The saturation field of the spin-1 Heisenberg bond-alternating chain with single-ion anisotropy

Each cell n ∈ ℤ has spins aₙ and bₙ of length 1 (ħ = 1), and

H = H₀ − h Sᶻ_total, with H₀ = Σₙ [aₙ·bₙ + 0.25 bₙ·aₙ₊₁ − (aᶻₙ)² − (bᶻₙ)²].

Bracket h_sat, the least h at which the polarized state is a ground state.

Bounds and percentage ranges are rounded outwards (lower ends down, upper ends up). Excesses come from the printed numbers.

The polarized state has ⟨H₀⟩ = 1 + 0.25 × 1 − 2 × 1 = −0.75 per cell. A magnon (one spin lowered by a step) of momentum k costs an eigenvalue of h + T, where the Hermitian matrix T has

T_aa = −0.25, T_bb = −0.25, T_ab = 1 + 0.25 e^(−ik).

With u = cos k, det(h + T) = h² − 0.5h − 0.5u − 1. This is (h + 1)(h − 1.5) at k = 0 and (h − 1)(h + 0.5) at k = π. Over all k, the largest root in h occurs at k = 0. Below it a magnon lowers the energy, so h_sat ≥ h₁ = 1.5, where det(h + T) = −0.5(u − 1).

For each spin let ν = s − Sᶻ and β = S⁺/√(2s). Then, summing the quadratic form over sites, H = const + β†(h + T)β + V, with

V = Σₙ [ν(aₙ)ν(bₙ) + 0.25 ν(bₙ)ν(aₙ₊₁) + (h − 2.25) ν(aₙ)(ν(aₙ) − 1)/2 + (h − 2.25) ν(bₙ)(ν(bₙ) − 1)/2].

At h = 1.5, with |A|² = A†A, β†(h + T)β = Σₙ [(1/2) |a⁺ₙ + b⁺ₙ|² + (1/8) |b⁺ₙ + a⁺ₙ₊₁|²]. Magnons attract through ν(aₙ)(ν(aₙ) − 1) and ν(bₙ)(ν(bₙ) − 1), so h₁ might not suffice.

N magnons that change H₀ by E prove h_sat ≥ −E/N. A site named twice is lowered twice. On Bloch sums of the magnon pairs a₁a₁, a₁b₁, b₁b₁ and b₁a₂ with momentum 0, H₀ changes by [[−2.5, 1, 0, 0.25], [1, 0.5, 1, 0], [0, 1, −2.5, 0.25], [0.25, 0, 0.25, −0.25]], with lowest level at most −3.0995, so h_sat ≥ 1.5497, above h₁. Each row below limits the span from the first magnon to the last, in sites ordered a₁, b₁, a₂, …, which cramps the larger N.

N | greatest span | states | momentum | mean span | h_sat ≥ | above h₁?
2 | 48 | 98 | 0 | 0.5 | 1.5892 | yes
3 | 24 | 648 | 0 | 10.0 | 1.5582 | yes
4 | 12 | 860 | 0 | 7.0 | 1.5841 | yes
5 | 8 | 756 | 0 | 6.1 | 1.5250 | yes
6 | 6 | 432 | 0 | 4.7 | 1.4983 | no

The two magnons favour a₁a₁ (36%), b₁b₁ (36%) and a₁b₁ (12%), with the rest spread over other configurations.

From above, H is the sum of the translates of

K = a₁·b₁ + (1/4) b₁·a₂ − (1/2) [(aᶻ₁)² + (aᶻ₂)²] − (bᶻ₁)² − h[(1/2) (aᶻ₁ + aᶻ₂) + bᶻ₁],

whose polarized state lies below all its states with 1, 2, 3 and 4 magnons beyond h ≈ 2.106, 2.313, 1.422 and 1.411 respectively (no larger number needs more than the highest of these), so h_sat ≤ 2.313. Longer runs of sites, and added terms that cancel between translates, give these upper bounds:

best cluster tried of each length | equal shares | best terms added | excess over 1.5892 | time
a₁b₁a₂ | 2.313 | 1.621 | 2.0% | 0.04 s
a₁…b₂ | 1.789 | 1.611 | 1.4% | 0.07 s
a₁…a₃ | 2.147 | 1.602 | 0.81% | 0.2 s
a₁…b₃ | 1.728 | 1.5982 | 0.57% | 1 s

So 1.5892 ≤ h_sat ≤ 1.5982, which exceeds h₁ by 5.9 to 6.6%. The lower bound comes from the row with N = 2 and greatest span 48, and the upper from the row a₁…b₃, by separate certificates that are not printed.

With coupling g on (aᶻₙ)² + (bᶻₙ)², and 2, 3 and 4 magnons kept within spans of only 32, 16 and 10 sites, which can understate or hide their binding:

g | h₁ | reached at | from 2 to 4 magnons | best upper bound on a₁…b₃
−0.25 | 2.25 | k = 0 | not needed | 2.2501
−0.5 | 2 | k = 0 | not needed | 2.0001
−1.5 | 1 | k = 0 | 1.5016 (N = 2) | 1.5031
−2 | 0.5 | k = 0 | 1.4540 (N = 2) | 1.4545